Casimir bounds for Ni₈ as an 8-site fragment of the body-centred cubic lattice

All 8 sites are Ni²⁺ (s = 1). H = Σ J Sᵢ·Sⱼ over 10 bonds (model values, cm⁻¹):
J = 4 on 1–2, 1–4, 1–5, 2–6, 2–7, 3–7, 4–6, 5–6, 5–7, 7–8
Bound E₀, the lowest of its 6561 energies, by splitting H into solvable pieces.

Bounds are rounded outwards (lower ones down, upper ones up). Gaps, the slack and its shares come from the printed numbers.

If H is a sum of pieces, E₀ is at least the sum of their lowest eigenvalues. S(A) sums the spins on the sites A, so S(A)² = Σ s(s+1) + 2Σ Sᵢ·Sⱼ. Two such spins of sizes a and b, coupled to c (written a ⊗ b → c), have S(A)·S(B) = [c(c+1) − a(a+1) − b(b+1)]/2. Images are under the 8 symmetries generated by (2 5), (1 6) and (3 8).

Minimizing each bond, E₀ ≥ −10×4×1×(1 + 1) = −80. That would need S₇·S(2,3,5,8) = −4×2 = −8, below its minimum −5.

A star is a site with some of its neighbours. A linear program shares the couplings among stars:
  4 S₇·S(2,3,5,8) ≥ −4×1×(4 + 1) = −20
  4 S₁·S(2,4,5) ≥ −4×1×(3 + 1) = −16; likewise S₆·S(2,4,5)
So E₀ ≥ −20 − 2×16 = −52. Bicliques such as S(1,6)·S(2,4,5) gain nothing.

Any state's mean energy bounds E₀ from above. A collinear state with 2, 3, 4, 5, 8 down satisfies every bond and gives −10×4 = −40. In a coupled state Sᵢ acts as gᵢS(A) (projection theorem), with g = 1 at first. Joining A to B adds the energy K times the product S(A)·S(B), where K = Σ J gᵢgⱼ over the bonds between them:
  Align S(1,6) to 2: g = 1/2.
  Align S(2,4,5) to 3: g = 1/3.
  Align S(3,8) to 2: g = 1/2.
  S(1,6) with S(2,4,5), 2 ⊗ 3 → 1: product (2 − 6 − 12)/2 = −8, K = 6×4×(1/3)×(1/2) = 4, energy −32; g scales by (6 − 8)/2 = −1 and 2.
  S(1,2,4,5,6) with S(3,8), 1 ⊗ 2 → 3: product (12 − 2 − 6)/2 = 2, K = 0, energy 0; g scales by (2 + 2)/12 = 1/3 and 2/3.
  S(1…6,8) with S₇, 3 ⊗ 1 → 2: product (6 − 12 − 2)/2 = −4, K = 2×4×(2/9) + 2×4×(1/3) = 40/9, energy −160/9.
So E₀ ≤ −32 − 160/9 = −448/9, with S = 2.

method | certified E₀ | relative gap to −50.817
10 bonds | ≥ −80.000 | 57%
+ 28 stars | ≥ −52.000 | 2.3%
+ 7 bicliques | ≥ −52.000 | 2.3%
+ mixtures of S(A)², S(B)², S(A)·S(B) (<0.1 s) | ≥ −52.000 | 2.3%
SDP, ⟨O†O⟩ ≥ 0 for O linear in the spins (13 moments, <0.1 s) | ≥ −80.001 | 57%
SDP, O quadratic (137 moments, <0.1 s) | ≥ −50.935 | 0.23%
collinear | ≤ −40.000 | 21%
coupled | ≤ −49.777 | 2.0%
diagonalization (blocks ≤ 280, <0.1 s) | −50.818 to −50.817 | 0

Uncertified ⟨Sᵢ·Sⱼ⟩, averaged over images, in the ground state (coupled state in brackets): −1.282 (−1.333) on 1–2, −1.374 (−1.333) on 1–4, −1.137 (−0.889) on 2–7, −1.277 (−1.333) on 3–7. The last split's slack, −50.817 + 52 = 1.183, divides among its pieces by how far their means in that state (from unrounded correlations) exceed their minima:
piece | mean | minimum | share with images
4 S₇·S(2,3,5,8) | −19.313 | −20 | 58%
4 S₁·S(2,4,5) | −15.752 | −16 | 42%

Diagonalization finds S = 2 for the ground state. It puts other total spins, led by 1, above −46.967, so at least 3.85 cm⁻¹ higher.